Error bounds on the occupation of 10a″ in piperidine

Piperidine, C₅H₁₁N, has the SMILES C1CCNCC1, whose order numbers its heavy atoms. The conformer taken has these (x, y, z) in Å and their images under x → −x: C1 (0, 0.14, −1.38), C2 (1.26, −0.30, −0.63), C3 (1.21, 0.17, 0.83), N4 (0, −0.34, 1.47), H on C1 (0, −0.26, −2.40), H on C1 (0, 1.24, −1.48), H on C2 (1.34, −1.39, −0.64), H on C2 (2.16, 0.10, −1.12), H on C3 (2.08, −0.20, 1.38), H on C3 (1.27, 1.28, 0.85), H on N4 (0, −0.09, 2.45). Ĥ is the Coulomb Hamiltonian of 8 electrons (40 more are frozen) in 7 orbitals: 13a′² 9a″² 14a′² 15a′² of Hartree–Fock (RHF) in cc-pVDZ, and the span of their 3 most occupied MP2 natural virtuals. Its rounded integrals define a finite-basis problem, not the continuum one. Energies are in mEh, with totals counted from E(RHF) = −250.208 Eh. The Fock levels are 13a′ −462 (49% on H), 9a″ −440 (28% on H), 14a′ −438 (27% on H), 15a′ −362 (69% on N4), 10a″ 618 (48% on C1), 16a′ 622 (47% on C1) and 17a′ 892. Percentages are uncertified weights of orbitals on atoms (all H together) and, below, of vectors in excitations i → a of the RHF determinant (only the largest are listed).

ψ is the lowest of 260 ¹A′ states (in Cs), and A is the occupation of 10a″, the number of electrons in that orbital. Operators are projected on these states. Enclose ⟨A⟩ in ψ from the means E, a and standard deviations σ, Δ of Ĥ, A in trial states φ: the normalized Møller–Plesset wavefunctions through a given order. A sharp floor under the second level may be used. Bounds are rounded outwards. Widths are taken from the printed bounds; other table entries, intermediate steps and diagnostics use unrounded values.

As an exception, ratios quoted in the text come from the printed numbers. Bounds on sin θ are rounded up, and the worst-case cos θ down.

The one-electron matrix of A has the rounded eigenvalues 0 (×6), 1. Filling the unrounded ones from either end with 4 pairs gives A₋ = 0 ≤ A ≤ A₊ = 2. The determinant is an eigenstate of A, with Δ = 0, and its σ² = 145² is 52% 15a′² → 17a′², 13% 13a′² → 16a′² and 12% 9a″² → 10a″². The second ¹A′ level (61% 15a′ → 16a′), rounded down, is β = 743. A verified Cholesky factorization of Ĥ − β plus a rank-one term proves that only ψ lies below it (this step needs the whole matrix, and is not timed below).

Write ψ = φ cos θ + χ sin θ, with χ ⊥ φ. Any admixture of levels above β adds to the spread of φ's energy, so (Temple, Eckart) tan θ ≤ σ/(β − E), which for order 1 is 37.92/(743 + 11.2): at worst, sin θ = 0.0503 and cos θ = 0.9987. If B ⪰ 0 has mean b in φ, Cauchy–Schwarz gives ⟨B⟩ ≥ ⟨ψ|B|φ⟩²/b ≥ (b cos θ − Δ sin θ)²/b for a positive bracket (Weinhold). Here a = 0.002 and Δ = 0.05713. For B = A the bracket is 0.002×0.9987 − 0.05713×0.0503 = −0.001, which adds nothing to A₋. For B = 2 − A the bracket is 1.998×0.9987 − 0.05713×0.0503 = 1.993, so ⟨A⟩ ≤ 2 − 1.993²/1.998 < 0.013.

The same steps for each trial state, with the milliseconds taken to find it, give:
φ | dimension | ms | E | σ | a | Δ | sin θ ≤ | lower | upper
RHF | 1 | <0.1 | 0.0 | 145 | 0.000 | 0 | 0.192 | A₋ | 0.074
order 1 | 51 | 0.1 | −11.2 | 37.9 | 0.002 | 0.0571 | 0.0503 | A₋ | 0.013
order 2 | 222 | 0.2 | −11.9 | 10.5 | 0.0027 | 0.0687 | 0.0140 | 0.0011 | 0.0050
order 3 | 260 | 0.2 | −12.0 | 2.97 | 0.0029 | 0.0714 | 0.00393 | 0.0023 | 0.0035
order 4 | 260 | 0.3 | −12.0 | 0.837 | 0.00296 | 0.0720 | 0.00111 | 0.00279 | 0.00312
order 6 | 260 | 0.3 | −12.0 | 0.0650 | 0.002972 | 0.0722 | 8.61×10⁻⁵ | 0.002959 | 0.002985

The width at order 6 is 0.88% of 0.00297, the distance from RHF's 0 to the uncertified true 0.00297.

Diagonalization (uncertified) gives E₀ = −11.96 and ⟨A⟩ = 0.0029726, and locates the slack. For some of the trial states, the table compares the bound on sin θ that an exact E₀ would allow with the true value, and then shows what the error χ is made of and how much it changes ⟨A⟩:
φ | E − E₀ | Eckart's √((E − E₀)/(β − E₀)) | true sin θ | χ | cosine of χ and (A − a)φ | linear term, sin 2θ ⟨χ, Aφ⟩ | ⟨A⟩ − a
order 1 | 0.80 | 0.033 | 0.021 | 92% doubles | 0.39 | 0.00096 | 0.0011
order 2 | 0.059 | 0.0089 | 0.0057 | 86% doubles | 0.35 | 0.00028 | 0.00029
order 3 | 0.0044 | 0.0025 | 0.0015 | 80% doubles | 0.32 | 6.9×10⁻⁵ | 7.0×10⁻⁵
order 4 | 0.00032 | 0.00066 | 0.00041 | 73% doubles | 0.28 | 1.6×10⁻⁵ | 1.7×10⁻⁵

At order 2, the bound on sin θ is 2.5 times the truth: it allows for an error only 755 above E₀, while the root-mean-square excitation is 1830.

With order 6's sin θ ≤ 8.61×10⁻⁵, other observables are bounded too:
observable | range | RHF | a | Δ | lower | upper
dipole moment μ_y, Σqy over all charges q, about the centre of nuclear charge (in D) | [−8, 7.5] | 0.8317 | 0.8363 | 3.18 | 0.8357 | 0.8369
number of promoted electrons, the total occupation of the orbitals that RHF leaves empty | [0, 6] | 0 | 0.013592 | 0.165 | 0.013564 | 0.013621